Delsarte–Yudin bounds for 78 axes on ℝP³ with the exponential repulsion exp(−4r)

N = 78 undirected axes in ℝ⁴ act as classical particles. Two at an angle θ have the distance r = sin θ. (As unit quaternions they are orientations of a rigid body, and θ is half the rotation angle.) The energy E sums exp(−4r) over all 3003 pairs, and E₀ is its minimum.

Bounds are rounded outwards (lower ones down, upper ones up). Gaps come from the printed bounds, and shares of the gap are rounded so that they add up.

Write exp(−4r) as f(t), with t = cos²θ. The zonal polynomials of ℝP³ are P₁ = (4t − 1)/3, P₂ = (16t² − 12t + 1)/5, P₃ = (64t³ − 80t² + 24t − 1)/7, P₄ = (256t⁴ − 448t³ + 240t² − 40t + 1)/9, P₅ = (1024t⁵ − 2304t⁴ + 1792t³ − 560t² + 60t − 1)/11, P₆ = (4096t⁶ − 11264t⁵ + 11520t⁴ − 5376t³ + 1120t² − 84t + 1)/13, … By the addition theorem, each structure factor S_k = 1 + (1/39) Σ_pairs P_k(t) is a sum of squares. For h = Σ c_k P_k,
E = 3042 c₀ − 39 h(1) + Σ_pairs (f − h) + 39 Σ_(k≥1) c_k S_k,
so E₀ ≥ 3042 c₀ − 39 h(1) if h ≤ f and c₁, c₂, … ≥ 0.

Where should h touch f? The uniform moments are ⟨t^j⟩ = 1/4, 1/8, 5/64, 7/128, 21/512, 33/1024, … If S₁ to S_m vanished, a particle's 77 partners would have Σ t^j = 78⟨t^j⟩ − 1 = 37/2, 35/4, 163/32, 209/64, 563/256, 775/512, … up to j = m. Rule m, the Gauss or Radau quadrature for these sums, puts w partners at each root t of a polynomial. As f's derivatives are nonnegative, its Hermite interpolant there is an h ≤ f. Each has c_k ≥ 0, and proves E₀ ≥ 39 Σ w f. The last column is the rule's own 1 + Σ w P_(m+1)(t), which no real configuration can make negative. All entries are calculated from the unrounded t and w.
m | polynomial | t (w) | f(t) | lower bound | S_(m+1)
1 | 154t − 37 | 0.240 (77) | 0.03061 | 91.9 | −14
2 | t(74t − 35) | 0 (37.89), 0.473 (39.11) | 0.01832, 0.05481 | 110.6 | −8.7
3 | 544t² − 378t + 29 | 0.088 (54.39), 0.607 (22.61) | 0.02192, 0.08147 | 118.33 | −5.5
4 | t(464t² − 416t + 69) | 0 (24.3), 0.220 (37.55), 0.677 (15.14) | 0.01832, 0.02921, 0.1029 | 120.913 | −2.7
5 | 1376t³ − 1440t² + 348t − 11 | 0.037 (37.16), 0.307 (27.45), 0.703 (12.39) | 0.01974, 0.03576, 0.1130 | 121.480 | 0.84
At m = 6, the rule has a root outside (0, 1). Rule 5 has S₇ = 6.3, S₈ = −3.3, S₉ = 1.2, S₁₀ = 0.96, S₁₁ = 1.2.

For an explicit h of degree 5, round the nodes to 0.05, 0.05, 0.3, 0.3, 0.7, 0.7 (doubled where h is tangent). Calculated unrounded and shown to 6 decimals, f's divided differences are
order 0: 0.020268, 0.020268, 0.035202, 0.035202, 0.111817, 0.111817
order 1: 0.041589, 0.059738, 0.08415, 0.191537, 0.408299
order 2: 0.072597, 0.097647, 0.268467, 0.541904
order 3: 0.100197, 0.262801, 0.683593
order 4: 0.250159, 0.647372
order 5: 0.611097
h = 0.020268 + 0.041589(t − 0.05) + 0.072597(t − 0.05)² + 0.100197(t − 0.05)²(t − 0.3) + 0.250159(t − 0.05)²(t − 0.3)² + 0.611097(t − 0.05)²(t − 0.3)²(t − 0.7)
= 0.018255 + 0.039588t − 0.000983t² + 0.317716t³ − 0.605377t⁴ + 0.611097t⁵
= 0.044808 + 0.125664 P₁ + 0.111116 P₂ + 0.065087 P₃ + 0.027056 P₄ + 0.006565 P₅.
Here f − h = (t − 0.05)²(t − 0.3)²(t − 0.7)² f⁽⁶⁾(ξ)/720 ≥ 0, h(1) = 0.3803 and E₀ ≥ 121.47.

Rule 5 violates S₈ ≥ 0. Linear programs go further, with h ≤ f proved in interval arithmetic.
degree | k > 5 held at S_k ≈ 0 | nearest shells t (w) with w ≥ 0.01, uncertified | lower bound | next S_k ≤ −0.002 (k ≤ 20) | seconds
8 | 8 | 0.071 (27.94), 0.326 (24.63), 0.706 (12.04) | 121.517 | S₉ = −2.2 | 0.04
9 | 8, 9 | 0.155 (17.34), 0.356 (19.43), 0.709 (11.66) | 121.548 | S₁₀ = −0.73 | 0.04
10 | 8, 9, 10 | 0.199 (15.8), 0.372 (16.38), 0.71 (11.54) | 121.5553 | S₁₃ = −0.78 | 0.04
13 | 8, 9, 10, 13 | 0.207 (15.28), 0.373 (15.96), 0.71 (11.53) | 121.5557 | S₁₆ = −0.57 | 0.04
20 | 8, 9, 10, 13, 16, 19 | 0.209 (14.93), 0.374 (15.86), 0.71 (11.53) | 121.5558 | – | 0.06

The best of 1000 numerical descents has, numerically, 16 kinds of site, with t from 0 to 0.760. Its verified energy gives 121.5558 ≤ E₀ ≤ 121.6548. Random positions average 140.09, so the correlation energy (the amount that the upper bound saves) is 18.44. Relative to the correlation energy, the gap is 161% at degree 1, 60% at 2, 18% at 3, 4.0% at 4, 0.95% at 5, 0.75% at 8, 0.58% at 9, 0.54% at 10, 0.54% at 13 and 0.54% at 20.

Of the remaining gap of 0.0990, Σ (f − h) supplies 62.4% (all shares are uncertified, and from unrounded values). Here the trial's pairs are assigned to the relaxed optimum's nearest shell in t:
r | partners, relaxed | partners, trial | share of gap
0.539 | 11.5 | 12.08 | 58.1%
0.791 | 15.9 | 14.08 | 4.2%
0.889 | 14.9 | 14.38 | 0.1%
0.962 | 8.91 | 12.85 | under 0.1%
0.983 | 16.5 | 10.46 | under 0.1%
0.998 | 9.29 | 13.15 | under 0.1%
The S_k supply 37.6%, with 0.8% from those that the next table leaves out. Forbidding P_k at degree 20 adds the last column to the relative gap. A 0 means zero within the solvers' tolerance.
k | c_k | relaxed S_k | trial S_k | share of gap | loss
1 | 0.126 | 0 | 0.00013 | 0.6% | 324%
2 | 0.112 | 0 | 0.00011 | 0.5% | 139%
3 | 0.0656 | 0 | 9.0×10⁻⁵ | 0.2% | 51%
4 | 0.0277 | 0 | 0.00044 | 0.5% | 17%
5 | 0.00694 | 0 | 0.017 | 4.7% | 2.9%
6 | 0 | 1.7 | 2.2 | 0% | 0
7 | 0 | 3.6 | 2.6 | 0% | 0
8 | 0.00109 | 0 | 0.23 | 9.8% | 0.31%
9 | 0.00101 | 0 | 0.21 | 8.3% | 0.20%
10 | 0.000343 | 0 | 0.90 | 12.2% | 0.034%

No slack term can exceed the gap, so a ground state has every r ≥ 0.22 (by interval bounds on the last f − h; the trial's least is 0.490) and S₁ ≤ 0.0990/(39c₁) ≤ 0.021.